CO¹³⁺ at a bond length of 0.6, 3pσ state: a lower bound for an excited state, by cutting at its nodes

An electron moves around two fixed nuclei on the z axis: A, of charge 8, at z = −0.3, and B, of charge 6, at z = 0.3. Its distances are a from A and b from B. In atomic units, without the constant Coulomb energy between A and B,
  H = −∇²/2 + V, with V = −8/a − 6/b.
Use the prolate spheroidal coordinates λ = 5(a + b)/3 and μ = 5(a − b)/3, and let p = λ² − μ², so that λ ≥ 1, −1 ≤ μ ≤ 1 and V = 20μ/(3p) − 140λ/(3p). The eigenfunctions with angular momentum 0 about the axis can be taken to be a function of λ times a function of μ. E is the energy of the one with one node in λ and one node in μ, named here by its united-atom limit. Numerically, E ≈ −11.5948 (computed). The task is to prove E ≥ −11.6 without a basis set.

On functions of λ and μ, 0.18p(H + 11.6) acts as the sum of
  L = −(λ² − 1)∂²/∂λ² − 2λ∂/∂λ + 2.088λ² − 8.4λ and
  M = −(1 − μ²)∂²/∂μ² + 2μ∂/∂μ + 1.2μ − 2.088μ².
Let F be L's eigenvalue with one node, and G be M's with one node. If −11.6 is replaced by a higher energy, F + G falls, because p > 0, and it vanishes at E. So the claim is that F + G ≥ 0. Numerically F ≈ −0.96365 and G ≈ 0.96772, so the two lower bounds can afford to lose 0.00407 between them.

To bound an eigenvalue with n nodes, cut the range at any n points. Vanishing there is n conditions, so by the min–max principle the eigenvalue is at least the lowest of the pieces' own lowest eigenvalues, for functions that vanish at the cuts. Nothing is lost if the cuts are at the true nodes. By Barta's inequality, a piece's lowest eigenvalue is at least the infimum of w = Lφ/φ, or Mφ/φ, for any smooth φ that is positive inside it. Take φ to be exp(−S) times a factor that vanishes at the cuts, with separate coefficients in S on each piece. Each round works on one variable, and first tries moving its cuts, if any are free to move. If there are none, or that wins back too little of the loss, it adds a term instead. The terms to try are drawn at random from a short list, with some constants sized from the computed mean of λ on its outermost piece. They are judged by the total over the pieces, since moving the cuts can share out a gain. Optimized values are only computed. The losses come from the printed numbers, as does the final percentage, which is rounded up.

A hydrogen-like 3p orbital with this energy has its radial node at r ≈ 0.415. At that distance from the axis in the midplane, λ = √(1 + 100r²/9), so first cut at λ = 1.7.
On 1 ≤ λ ≤ 1.7, with φ = (1.7 − λ) exp(−αλ),
  w = −α²(λ² − 1) + (2α − 8.4)λ + 2.088λ² − 2α(λ² − 1)/(1.7 − λ) + 2λ/(1.7 − λ).
The best choice is α ≈ 0.783, for which inf w ≈ −2.04.
On λ ≥ 1.7, with φ = (λ − 1.7) exp(−αλ),
  w = −α²(λ² − 1) + (2α − 8.4)λ + 2.088λ² + 2α(λ² − 1)/(λ − 1.7) − 2λ/(λ − 1.7).
The best choice is α ≈ 1.16, for which inf w ≈ −0.55.

First cut μ at the node of the united atom's spherical harmonic, μ = 0.
On −1 ≤ μ ≤ 0, with φ = −μ exp(−αμ),
  w = 2α(1 − μ²)/μ + 2 − α²(1 − μ²) + (1.2 − 2α)μ − 2.088μ².
The best choice is α ≈ 0.000, for which inf w ≈ −1.29.
On 0 ≤ μ ≤ 1, with φ = μ exp(−αμ),
  w = 2α(1 − μ²)/μ + 2 − α²(1 − μ²) + (1.2 − 2α)μ − 2.088μ².
The best choice is α ≈ 0.000, for which inf w ≈ 1.11.

Round 1. The bounds lose 1.1 on F and 2.3 on G, so work on G. The lowest piece is −1 ≤ μ ≤ 0. A piece's level rises as it shrinks, so adjust the cut numerically, towards equal bounds. Rounded, the new cut is at μ = −0.3, and inf w on the pieces is 0.23 and −0.009.

Round 2. The bounds lose 1.1 on F and 0.98 on G, so work on F. The lowest piece is 1 ≤ λ ≤ 1.7. A piece's level rises as it shrinks, so adjust the cut numerically, towards equal bounds. Rounded, the new cut is at λ = 1.6, and inf w on the pieces is −1.27 and −1.28.

Round 3. The bounds lose 0.32 on F and 0.98 on G, so work on G. An attempt to move the cut gains little. The piece whose bound is furthest below its own computed level is −0.3 ≤ μ ≤ 1, where the best S is about 0.33μ, for which w is 2.04, 2.06, 1.73, 1.31 and 0.38 at μ = −0.2, 0.1, 0.4, 0.6 and 0.9. Try another term in S:
  term | inf w on each piece
  μ⁶ | 0.585, 0.497
  1/(2 − μ) | 0.749, 0.812
  ln(1 + μ²) | 0.659, 0.814
  1/(2 + μ) | 0.676, 0.947
Keep 1/(2 + μ), which has the highest total, so that S = αμ + β/(2 + μ).

Round 4. The bounds lose 0.32 on F and 0.29 on G, so work on F. An attempt to move the cut gains little. The piece whose bound is furthest below its own computed level is λ ≥ 1.6, where the best S is about 1.18λ, for which w is 3.74, −0.53, −1.27, 2.98 and 30.10 at λ = 1.7, 2.1, 3, 5.2 and 9.4. Try another term in S:
  term | inf w on each piece
  ln(λ) | −1.185, −0.775
  1/(1 + λ) | −1.182, −0.799
  λ³ | −1.204, −1.284
  ln(3 + λ) | −1.188, −0.970
On the unbounded piece, λ² or λ³ would send w to −∞, so neither is ever used there, and the last entry in such a row is just the old bound.
Keep ln(λ), which has the highest total, so that S = αλ + β ln(λ).

Round 5. The bounds lose 0.22 on F and 0.29 on G, so work on G. The lowest piece is −1 ≤ μ ≤ −0.3. A piece's level rises as it shrinks, so adjust the cut numerically, towards equal bounds. Rounded, the new cut is at μ = −0.34, and inf w on the pieces is 0.904 and 0.877.

Round 6. The bounds lose 0.22 on F and 0.091 on G, so work on F. The lowest piece is 1 ≤ λ ≤ 1.6. A piece's level rises as it shrinks, so adjust the cut numerically, towards equal bounds. Rounded, the new cut is at λ = 1.58, and inf w on the pieces is −1.005 and −1.003.

Round 7. The bounds lose 0.041 on F and 0.091 on G, so work on G. An attempt to move the cut gains little. The piece whose bound is furthest below its own computed level is −0.34 ≤ μ ≤ 1, where the best S is about −0.5918μ − 4.1/(2 + μ), for which w is 20.430, 1.336, 0.877, 0.949 and 0.930 at μ = −0.3, 0, 0.3, 0.6 and 0.9. Try another term in S:
  term | inf w on each piece
  ln(2 − μ) | 0.9709, 0.9463
  μ² | 0.9704, 0.9633
  ln(2 + μ) | 0.9639, 0.9565
  μ⁴ | 0.9405, 0.9406
Keep μ², which has the highest total, so that S = αμ + β/(2 + μ) + γμ².

Round 8. The bounds lose 0.041 on F and 0.0044 on G, so work on F. An attempt to move the cut gains little. The piece whose bound is furthest below its own computed level is λ ≥ 1.58, where the best S is about 1.36473λ − 0.488 ln(λ), for which w is −0.844, −0.897, −1.002, −0.260 and 7.063 at λ = 1.7, 2.1, 3, 5.1 and 9.4. Try another term in S:
  term | inf w on each piece
  λ³ | −1.000, −1.003
  1/λ | −1.000, −0.933
  λ² | −1.000, −1.003
  1/(3 + λ) | −1.000, −0.932
  ln(1 + λ) | −0.999, −0.930
Keep ln(1 + λ), which has the highest total, so that S = αλ + β ln(λ) + γ ln(1 + λ).

Round 9. The bounds lose 0.035 on F and 0.0044 on G, so work on F. The lowest piece is 1 ≤ λ ≤ 1.58. A piece's level rises as it shrinks, so adjust the cut numerically, towards equal bounds. Rounded, the new cut is at λ = 1.5764, and inf w on the pieces is −0.96565 and −0.96571.

Round 10. The bounds lose 0.0021 on F and 0.0044 on G, so work on G. The lowest piece is −0.34 ≤ μ ≤ 1. A piece's level rises as it shrinks, so adjust the cut numerically, towards equal bounds. Rounded, the new cut is at μ = −0.339, and inf w on the pieces is 0.9647 and 0.9649.

Round 11. The bounds lose 0.0021 on F and 0.0030 on G, so work on G. An attempt to move the cut gains little. The piece whose bound is furthest below its own computed level is −0.339 ≤ μ ≤ 1, where the best S is about 0.22821μ − 0.09/(2 + μ) − 0.211μ², for which w is 1.7572, 0.9718, 0.9674, 0.9676 and 0.9665 at μ = −0.3, 0, 0.3, 0.6 and 0.9. Try another term in S:
  term | inf w on each piece
  1/(2 − μ) | 0.96623, 0.96750
  ln(2 − μ) | 0.96625, 0.96775
  ln(1 + μ²) | 0.96623, 0.96600
  ln(2 + μ) | 0.96624, 0.96674
  μ⁶ | 0.96592, 0.96726
Keep ln(2 − μ), which has the highest total, so that S = αμ + β/(2 + μ) + γμ² + δ ln(2 − μ).

Round 12. The bounds lose 0.0021 on F and 0.0015 on G, so work on F. An attempt to move the cut gains little. The piece whose bound is furthest below its own computed level is λ ≥ 1.5764, where the best S is about 1.44499λ − 0.10032 ln(λ) − 0.824 ln(1 + λ), for which w is −0.9530, −0.9597, −0.9657, −0.9338 and −0.7803 at λ = 1.6, 2.1, 3, 5.1 and 9.4. Try another term in S:
  term | inf w on each piece
  λ² | −0.96558, −0.96571
  ln(3 + λ) | −0.96558, −0.96186
  1/λ | −0.96558, −0.96198
  λ³ | −0.96558, −0.96571
  1/(1 + λ) | −0.96558, −0.96181
Keep 1/(1 + λ), which has the highest total, so that S = αλ + β ln(λ) + γ ln(1 + λ) + δ/(1 + λ).

The bounds are now about −0.96558 and 0.96625, whose sum is safely positive. So it is enough to prove F ≥ −0.966 and G ≥ 0.966. On each piece, try subsets of the terms, and keep the fewest that leave room for rounding. Round their coefficients one at a time, optimizing the rest again. With these rounded coefficients, each piece's inequality is one for a polynomial on an interval, and is proved by Bernstein subdivision:
  1 ≤ λ ≤ 1.5764: φ = (1.5764 − λ) exp(−S) with S = 1.4407λ − 0.88 ln(1 + λ) + 0.25/(1 + λ) gives w ≥ −0.966
  λ ≥ 1.5764: φ = (λ − 1.5764) exp(−S) with S = 1.4438λ − 0.895 ln(1 + λ) + 0.23/(1 + λ) gives w ≥ −0.966
  −1 ≤ μ ≤ −0.339: φ = (−0.339 − μ) exp(−S) with S = 0.7393μ + 0.0137/(2 + μ) − 0.111μ² + ln(2 − μ) gives w ≥ 0.966
  −0.339 ≤ μ ≤ 1: φ = (0.339 + μ) exp(−S) with S = 0.2311μ − 0.226μ² − 0.04 ln(2 − μ) gives w ≥ 0.966
Hence F + G ≥ 0, and E ≥ −11.6, which is within 0.045% of the computed E.